Classical spins with compass and Dzyaloshinskii–Moriya terms on the square lattice, with J₁, K₁ and D₁

The infinite square lattice consists of the integer points (x, y), with metric R² = x² + y². Each site has a classical unit vector S in three dimensions, and each pair of class 1 has the energy J₁ S·S′ + K₁(n·S)(n·S′) + D₁ n·(S×S′). For the separation (x, y) from S to S′, n is the shortest integer vector along (x, y, 0).

class | R² | example | pairs per site
1 | 1 | (0,0) to (1,0) | 2

Bound the ground-state energy per site, E₀, for (J₁, K₁, D₁) = (−4, −5, 2), (1, −3, −1), (−1, −6, 3) and (−1, 2, −6).

Decimal bounds are rounded outwards (lower ones down, upper ones up). Gaps come from the printed bounds.

The Luttinger–Tisza method relaxes |S| = 1 on every site to ⟨|S|²⟩ = 1 on average. The energy is then a quadratic form in Fourier modes, so E₀ ≥ min λ(k), where λ is the lowest eigenvalue of Λ = ½ Σ M e^(ik·r), summed over the separations r, with M the matrix of a bond S·MS′. Here k·r = ux + vy. The nonzero upper entries are
Λ(x,x) = J₁(cos u + cos v) + K₁ cos u
Λ(x,z) = −D₁ i sin v
Λ(y,y) = J₁(cos u + cos v) + K₁ cos v
Λ(y,z) = D₁ i sin u
Λ(z,z) = J₁(cos u + cos v)

Symmetric points of the zone, with some exact eigenvalues, are:
k₁ = (0°, 0°): 2J₁, 2J₁ + K₁ (×2)
k₂ = (180°, 0°): −K₁, 0, K₁
k₃ = (180°, 180°): −2J₁ − K₁ (×2), −2J₁

For (−4, −5, 2), the largest singular value of M is 9 in class 1, so term by term E₀ ≥ −2·9 = −18.
In floating point, λ = −13, −5, 8 at the symmetric points. The least found is −13, at k₁. A grid of N steps along each reciprocal period misses at most B(2π/N)²/8, where B sums bounds on Λ's second derivatives in those phases. With B = 18, the grids N = 8, 64, 8192 (refined only where needed, in interval arithmetic) each have the least λ = −13, and so prove E₀ ≥ −14.4, −13.022, −13.0001.
Parallel spins along (1,0,0) have energies per site, coupling by coupling, of (−8, −5, 0) and E = −13. So −13.0001 ≤ E₀ ≤ −13. Relative to the size of the upper bound, the gaps were 38% (terms) and 0.00077% (Luttinger–Tisza, all from the grid and rounding).

For (1, −3, −1), the largest singular value of M is 2 in class 1, so term by term E₀ ≥ −2·2 = −4.
Here λ = −1, −3, −2 at the symmetric points. The least found is −3, at k₂. With B = 4, the grids N = 8, 64, 8192 each have the least λ = −3, and so prove E₀ ≥ −3.31, −3.0049, −3.0001.
Collinear spins with periods (1,0), (0,2), pointing along [1,0,0] at (0,0); [−1,0,0] at (0,1), have energies (0, −3, 0) and E = −3. So −3.0001 ≤ E₀ ≤ −3. The gaps were 33% (terms) and 0.0033% (Luttinger–Tisza, all from the grid and rounding).

For (−1, −6, 3), the largest singular value of M is 7 in class 1, so term by term E₀ ≥ −2·7 = −14.
Here λ = −8, −6, 2 at the symmetric points. The least found is −8.4721, at k = (63.4°, 0°). With B = 14, the grids N = 8, 64, 8192 have the least λ = −8.3813, −8.4714, −8.4721, and so prove E₀ ≥ −9.47, −8.489, −8.4722. The eigenvector there is elliptical, with axis ratio 0.38.
Noncoplanar spins, optimized in the 36-site cell with periods (6,0), (0,6) (directions not listed), have energies (−1.40913, −5.21965, −1.66994) and E ≤ −8.2987. So −8.4722 ≤ E₀ ≤ −8.2987. The gaps were 69% (terms) and 2.1% (Luttinger–Tisza).

For (−1, 2, −6), the largest singular value of M is √37 in class 1, so term by term E₀ ≥ −2·√37 ≥ −12.17.
Here λ = −2, −2, 0 at the symmetric points. The least found is −8.5448, at k = (83.2°, 83.2°). With B = 14, the grids N = 8, 64, 8192 have the least λ = −8.4853, −8.5430, −8.5448, and so prove E₀ ≥ −9.6, −8.560, −8.5449.
Coplanar spins, optimized in the 13-site cell with periods (1,1), (−6,7) (directions not listed), have energies (−0.24106, 0.11967, −8.42299) and E ≤ −8.5443. So −8.5449 ≤ E₀ ≤ −8.5443. The gaps were 42% (terms) and 0.0070% (Luttinger–Tisza).